Delsarte–Yudin and Cohn–Woo three-point bounds for 58 particles on the sphere S⁷ with the logarithmic repulsion −ln r

N = 58 classical particles lie on the unit sphere in ℝ⁸, and r is the chord between two. The energy E sums −ln r over all 1653 pairs, and E₀ is its minimum.

Bounds are rounded outwards (lower ones down, upper ones up). The percentages that pairs and triples leave or close come from the printed bounds, and shares of the slack are rounded so that they add up.

With t = x·y = 1 − r²/2, a pair has f(t) = −½ ln(2 − 2t). The zonal polynomials of S⁷ are P₁ = t, P₂ = (8t² − 1)/7, P₃ = (10t³ − 3t)/7, P₄ = (40t⁴ − 20t² + 1)/21, P₅ = (56t⁵ − 40t³ + 5t)/21, … By the addition theorem, each structure factor S_k = 1 + (1/29) Σ_pairs P_k(t) is a sum of squares. For h = Σ c_k P_k,
E = 1682 c₀ − 29 h(1) + Σ_pairs (f − h) + 29 Σ_(k≥1) c_k S_k,
so E₀ ≥ 1682 c₀ − 29 h(1) if h ≤ f and c₁, c₂, … ≥ 0.

Where should h touch f? The uniform moments are ⟨t^j⟩ = 0, 1/8, 0, 3/80, 0, … If S₁ to S_m vanished, a particle's 57 partners would have Σ t^j = 58⟨t^j⟩ − 1 = −1, 25/4, −1, 47/40, −1, … up to j = m. Rule m, the Gauss or Radau quadrature for these sums, puts w partners at each root t of a polynomial. As f's derivatives are nonnegative, its Hermite interpolant there is an h ≤ f. Each has c_k ≥ 0, and proves E₀ ≥ 29 Σ w f. The last column is the rule's own 1 + Σ w P_(m+1)(t), which no real configuration can make negative. All entries are calculated from the unrounded t and w.
m | polynomial | t (w) | f(t) | lower bound | S_(m+1)
1 | 57t + 1 | −0.018 (57) | −0.3553 | −587.3 | −7.1
2 | (t + 1)(32t − 3) | −1 (5.8), 3/32 (51.2) | −0.6931, −0.2974 | −558.1 | −6.8
3 | 28t² + 4t − 3 | −0.406 (23.92), 0.264 (33.08) | −0.5171, −0.1936 | −544.39 | −0.69
4 | (t + 1)(30t² + 2t − 3) | −1 (0.58), −0.351 (25.91), 0.285 (30.51) | −0.6931, −0.4971, −0.1791 | −543.666 | 0.90
At m = 5, 10t³ + 20t² + t − 2 has a root outside (−1, 1). Rule 4 has S₆ = 2.9, S₇ = 0.074, S₈ = 0.90, S₉ = 0.59, S₁₀ = 1.8, and nothing negative up to k = 18, so by duality those degrees add nothing.

For an explicit h of degree 4, round the nodes to −1, −0.4, −0.4, 0.3, 0.3 (doubled where h is tangent). Calculated unrounded and shown to 6 decimals, f's divided differences are
order 0: −0.693147, −0.51481, −0.51481, −0.168236, −0.168236
order 1: 0.297229, 0.357143, 0.495105, 0.714286
order 2: 0.099856, 0.197089, 0.313115
order 3: 0.074794, 0.165752
order 4: 0.069967
h = −0.693147 + 0.297229(t + 1) + 0.099856(t + 1)(t + 0.4) + 0.074794(t + 1)(t + 0.4)² + 0.069967(t + 1)(t + 0.4)²(t − 0.3)
= −0.347367 + 0.499875t + 0.263872t² + 0.179745t³ + 0.069967t⁴
= −0.311759 + 0.553798 P₁ + 0.261499 P₂ + 0.125822 P₃ + 0.036733 P₄.
Here f − h = (t + 1)(t + 0.4)²(t − 0.3)² f⁽⁵⁾(ξ)/120 ≥ 0, h(1) = 0.66609 and E₀ ≥ −543.70.

Could real particles follow rule 4? Call its shells A, B, C. The polynomials ℓ_a = Σ ℓ_ak P_k that are 1 on shell a and 0 on the others are 0.03 + 0.08 P₁ + 1.05 P₂, 0.387 − 1.734 P₁ − 2.121 P₂, 0.583 + 1.654 P₁ + 1.071 P₂. Sums of their products would be uniform averages, so a pair in shell c, at t, would carry 58 Σ ℓ_ak ℓ_bk P_k(t)/n_k − ℓ_a(1)δ_bc − ℓ_b(1)δ_ac triangles with the other sides a and b, where n_k = 1, 8, 35 counts harmonics. The table uses the unrounded t and ℓ, and takes each triangle on one of its sides.
ab on c | Gram determinant | count
AA on A | −4 | −0.487
AB on A | −1.826 | 1.457
AC on A | −0.512 | −1.389
BB on A | −0.494 | −5.659
BC on A | −0.004 | 30.115
CC on A | −0.324 | 1.781
BB on B | 0.543 | 7.95
BC on B | 0.742 | 17.09
CC on B | 0.658 | 12.743
CC on C | 0.803 | 18.649
The count is negative for AA on A, AC on A and BB on A. The count is positive, although a negative determinant forbids the triangle, for AB on A, BC on A and CC on A.

For three distinct particles x, y, z let u = x·y, v = x·z, p = y·z − uv and q = (1 − u²)(1 − v²). The zonal polynomials of the azimuths about x become Q₀ = 1, Q₁ = p, Q₂ = (7p² − q)/6, Q₃ = (3p³ − pq)/2, Q₄ = (33p⁴ − 18p²q + q²)/16, Q₅ = (143p⁵ − 110p³q + 15pq²)/48, … Averaged over triples, M_k[i, j] = 56⟨u^i v^j Q_k⟩ + ⟨u^(i+j) (1 − u²)^k⟩ is positive semidefinite, by the same addition theorem, and the Gram determinant requires q ≥ p². A semidefinite program adds this up to total degree D, and interval arithmetic verifies its bound.
D | moments | nearest shells t (w) with w > 0.06, uncertified | lower bound | seconds
8 | 40 | −1 (0.3), −0.91 (0.4), −0.35 (25.9), 0.28 (30.4) | −543.609 | 0.3
10 | 66 | −1 (0.3), −0.85 (0.7), −0.35 (23.8), −0.16 (2.5), 0.29 (29.8) | −543.552 | 0.6
12 | 101 | …, −0.83 (0.2), −0.56 (3.4), −0.31 (23.1), 0.12 (1.8), 0.3 (28.2) | −543.518 | 2.2
14 | 146 | …, −0.59 (2.7), −0.33 (22.1), −0.13 (2), 0.15 (3.3), 0.3 (26.6) | −543.496 | 9.2
16 | 203 | …, −0.42 (3.5), −0.3 (20.4), 0.11 (1.2), 0.24 (8.4), 0.31 (20.5) | −543.492 | 18

The best of 1000 numerical descents has, numerically, 11 kinds of site, with t from −1 to 0.414. Its verified energy gives −543.492 ≤ E₀ ≤ −543.288. Random positions average −509.68, so the correlation energy (the amount that the upper bound saves) is 33.61. Pairs alone leave 1.1% of the correlation energy. Triples close 15.1% of that at D = 8, 30.2% at D = 10, 39.2% at D = 12, 45.0% at D = 14 and 46.0% at D = 16, leaving 0.61%.

At D = 10 the gain over pairs (uncertified) falls to 87% without M₀, 16% without M₁, 37% without M₂ and 30% without M₃. It stays above 95% without any one of q ≥ p², M₄ and M₅. At D = 16, S₁ to S₆ are 0, 0.00023, 0, 0.046, 1.1, 2.4 in the relaxed optimum (where 0 means under 10⁻⁴) and 0, 0.00046, 0.00039, 0.085, 1.3, 2.0 in the trial. On the trial, the certificate's slack comes from penalized triangles (40%), M₃ (29%), M₂ (17%), M₄ (10%) and smaller terms (4%). No pair's slack can exceed the gap, so interval bounds on it show that a ground state has every r ≥ 0.19.